Order of two Bloch levels at Γ in a rectangular lattice with plane group pm

A particle in the infinite continuum has H = −∇² + V, with

V = 0.1 C₁ + 0.05 C₂ + 0.05 C₃
C₁ = cos y
C₂ = sin y
C₃ = cos x cos y

The coordinates are the phases bᵢ·r of the cell's reciprocal basis, so ∇² = ∂x² + 0.5∂y², with energies in units of ħ²b₁²/2m. Reciprocal vectors G = (h, j) have integer entries, and |G|² = h² + 0.5j².

At Bloch vector k = (0, 0), sector A is even under (x, y) → (−x, y). Sector B is odd under (−x, y). Bound their lowest levels, E_A and E_B, and Δ = E_B − E_A.

Bounds are rounded outwards (lower ones down, upper ones up). Percentages and bounds on Δ come from the printed numbers.

Term by term V ≥ −(0.1×1 + 0.05×1 + 0.05×1) = −0.2, and subdividing the cell proves V ≥ v = −0.159.

Sector A has symmetrized waves of kinetic energy 0, 0.5, 0.5, …, of which eight are needed.

function | kinetic energy t | mean square
f₁ = 1 | 0 | 1
f₂ = cos y | 0.5 | 1/2
f₃ = sin y | 0.5 | 1/2
f₄ = cos x | 1 | 1/2
f₅ = cos x cos y | 1.5 | 1/4
f₆ = cos 2y | 2 | 1/2
f₇ = sin 2y | 2 | 1/2
f₈ = cos x cos 2y | 3 | 1/4

C₁f₁ = f₂
C₂f₁ = f₃
C₃f₁ = f₅
Vf₁ = 0.1 f₂ + 0.05 f₃ + 0.05 f₅
C₁f₂ = (1/2) f₁ + (1/2) f₆
C₂f₂ = (1/2) f₇
C₃f₂ = (1/2) f₄ + (1/2) f₈
Vf₂ = 0.05 f₁ + 0.025 f₄ + 0.05 f₆ + 0.025 f₇ + 0.025 f₈

So f₁ has energy θ = 0, and squared couplings (after normalization) w₂ = 0.1²/2 = 0.005, w₃ = 0.05²/2 = 0.00125 and w₅ = 0.05²/4 = 0.000625. Orthogonal to f₁ and f₂, H ≥ t + v ≥ 0.5 − 0.159 = 0.341. So E = −0.0138 is a lower bound if the Schur complement of H − E on f₁ and f₂ is nonnegative. Each other function lowers that by at most the product of its couplings over t + v − E, which leaves [[a, b], [b, c]], with
a = 0.0138 − 0.00125/0.3548 − 0.000625/1.3548 ≥ 0.00981
c = 0.2569 − 0.0003125/0.8548 − 0.0015625/1.8548 − (1/6400)/2.8548 ≥ 0.25563
b = 0.05
As a > 0 and ac ≥ b², E_A ≥ −0.0138. From above, f₁ + u f₂ has energy (0.1 u + 0.25 u²)/(1 + 0.5 u²), and u = −0.2 gives E_A ≤ −0.0098.

Sector B starts at t = 1, 1.5, 1.5, …, of which eight are needed.

function | t | mean square
g₁ = sin x | 1 | 1/2
g₂ = sin x sin y | 1.5 | 1/4
g₃ = sin x cos y | 1.5 | 1/4
g₄ = sin x sin 2y | 3 | 1/4
g₅ = sin x cos 2y | 3 | 1/4
g₆ = sin 2x | 4 | 1/2
g₇ = sin 2x cos y | 4.5 | 1/4
g₈ = sin 2x cos 2y | 6 | 1/4

C₁g₁ = g₃
C₂g₁ = g₂
C₃g₁ = (1/2) g₇
Vg₁ = 0.05 g₂ + 0.1 g₃ + 0.025 g₇
C₁g₃ = (1/2) g₁ + (1/2) g₅
C₂g₃ = (1/2) g₄
C₃g₃ = (1/4) g₆ + (1/4) g₈
Vg₃ = 0.05 g₁ + 0.025 g₄ + 0.05 g₅ + 0.0125 g₆ + 0.0125 g₈

Here θ = 1, and w₂ = 0.05²/2 = 0.00125, w₃ = 0.1²/2 = 0.005 and w₇ = 0.025²/2 = 0.0003125. Keeping g₁ and g₃, with E = 0.9865 below 1.5 − 0.159:
a = 0.0135 − 0.00125/0.3545 − 0.0003125/3.3545 ≥ 0.00988
c = 0.25675 − 0.0015625/1.8545 − (1/6400)/2.8545 − (1/12800)/4.8545 ≥ 0.25583
b = 0.05
As a > 0 and ac ≥ b², E_B ≥ 0.9865. From above, g₁ + u g₃ has energy (1 + 0.1 u + 0.75 u²)/(1 + 0.5 u²), and u = −0.2 gives E_B ≤ 0.9902.

So far 0.9963 ≤ Δ ≤ 1.004, which already puts A lower. Now let P project on a sector's n functions of least kinetic energy, listed above or not. Ritz's upper bound ignores the rest. Schur's lower bound keeps the couplings to them, but lowers V to −0.159 among them. Aronszajn's lowers W = V + 0.159 ≥ 0 to WP(PWP)⁻¹PW, and also bounds the second level, which Temple's inequality needs.

sector | n | Ritz (upper) | Schur | Aronszajn | Temple | (upper − best lower)/splitting | time
A | 1 | 0.000 | −0.018 | −0.017 | −0.021 | 1.7% | 4 ms
A | 3 | −0.01220 | −0.01271 | −0.01271 | −0.01359 | 0.051% | 4 ms
A | 8 | −0.0126642 | −0.0126690 | −0.0126689 | −0.0126906 | 0.00047% | 4 ms
B | 1 | 1.000 | 0.982 | 0.984 | 0.980 | 1.6% | 3 ms
B | 3 | 0.98780 | 0.98766 | 0.98766 | 0.98703 | 0.014% | 3 ms
B | 8 | 0.98767179 | 0.98767078 | 0.98767078 | 0.98766222 | 0.00010% | 3 ms

Hence 1.00033498 ≤ Δ ≤ 1.00034069, and A is lower. Among all the levels at this k (uncertified), E_A is band 1 and E_B is band 4.

First-order perturbation theory gives Δ = 1. Second order gives 0 − 0.00625/0.5 − 0.000625/1.5 ≈ −0.012917 for A, which is provably too low, by about 0.025% of |Δ|. For B it gives 1 − 0.00625/0.5 − 0.0003125/3.5 ≈ 0.987411, which is provably too low, by about 0.026% of |Δ|.

Against E_A ≈ −0.0126687 (from a more precise calculation), at n = 3 the Ritz value, −0.0122022, is 0.0004665 too high and the Schur bound, −0.0127088, is 0.0000401 too low. The omitted part of the state has mean kinetic energy 1.5 and mean potential −0.05 (uncertified), where the bound assumes −0.159. Giving every omitted function the least of their kinetic energies, 1, makes the Schur bound −0.0130250, which multiplies its error by 8.9. Using the floor −0.2 instead makes the Schur bound −0.0127245, which multiplies its error by 1.4.